Two strictly correlated electrons in a dome-shaped cloud with an exponential core

In continuous three-dimensional space, two electrons have a density ρ that is the sum of a part ∝ exp(−2r), holding 1, and a part ∝ (1 − r²/16)³ for r < 4, holding 1. Pairs at distance d repel with w = exp(−d/5)/d. V is the least mean repulsion of any plan, a joint distribution of the two positions with density ρ.

Bounds on the repulsion are rounded outwards (lower ones down, upper ones up). Gaps come from the printed numbers.

The distance is at most r₁ + r₂, with equality on opposite sides of the centre. Its mean is therefore at most ∫rρ = 1·1.5 + 1·1.96875 = 3.46875, and as w is falling and convex, V ≥ w(∫rρ) ≥ 0.144. Convexity also makes it best to match small radii with large ones, since swapping partners brings two distances closer together whenever one pair has both larger radii. With N(r) the mean number within r, the optimal plan has N(r₁) = t and N(r₂) = 2 − t, for t uniform in (0, 1). The two radii meet at r = 1.68.

To bound its energy, cut t into K equal slices. Since w is convex, a pair's mean repulsion in a slice is at least w at its mean distance (Jensen), and at most the chord of w there, drawn across all distances that the positions' ranges allow (w at the least, if they are unbounded). For K = 5, with the chords from unrounded radii:
t | inner radius | outer radius | mean distance | repulsion ≥ | ≤
0 to 0.2 | 0 to 0.700 | 2.82 to ∞ | 0.4905 + 3.258 | 0.1260 | 0.2014
0.2 to 0.4 | 0.700 to 0.981 | 2.45 to 2.82 | 0.8463 + 2.622 | 0.1440 | 0.1467
0.4 to 0.6 | 0.981 to 1.22 | 2.16 to 2.45 | 1.104 + 2.298 | 0.1488 | 0.1506
0.6 to 0.8 | 1.22 to 1.45 | 1.91 to 2.16 | 1.34 + 2.03 | 0.1512 | 0.1528
0.8 to 1 | 1.45 to 1.68 | 1.68 to 1.91 | 1.5635 + 1.7921 | 0.1523 | 0.1537

Averaging over the slices, with the last upper bound standing for V in gap/V:
K | V ≥ | V ≤ | gap/V | time
1 | 0.144 | 0.427 | 195% | <0.01 s
2 | 0.144 | 0.218 | 51% | <0.01 s
5 | 0.14446 | 0.16104 | 11% | 0.01 s
20 | 0.14472 | 0.14717 | 1.7% | 0.04 s
100 | 0.14483 | 0.14514 | 0.21% | 0.2 s
500 | 0.144856 | 0.144891 | 0.024% | 0.7 s

The dual certificate is the Kantorovich potential u, with u′(r) = w′(r + f), where f is the partner's radius, and u(∞) = 0. Then u(r₁) + u(r₂) − w(d) is greatest on the plan, where it equals 0.363, so V = ∫ρu − 0.363. Uncertified values:
r | N(r) | f | w(r + f) | u(r) | u(f)
0.21 | 0.010 | 4.20 | 0.094 | 0.359 | 0.098
0.39 | 0.051 | 3.38 | 0.125 | 0.350 | 0.139
0.62 | 0.153 | 2.95 | 0.137 | 0.335 | 0.166
0.85 | 0.301 | 2.615 | 0.144 | 0.319 | 0.188
1 | 0.415 | 2.423 | 0.147 | 0.309 | 0.202
1.2 | 0.581 | 2.19 | 0.150 | 0.294 | 0.220
1.4 | 0.755 | 1.96 | 0.152 | 0.279 | 0.236
1.6 | 0.932 | 1.754 | 0.152 | 0.264 | 0.252
1.7 | 1.020 | 1.654 | 0.152 | 0.256 | 0.260
2 | 1.275 | 1.366 | 0.152 | 0.233 | 0.282
2.4 | 1.571 | 1.02 | 0.148 | 0.204 | 0.307
3 | 1.865 | 0.586 | 0.136 | 0.162 | 0.337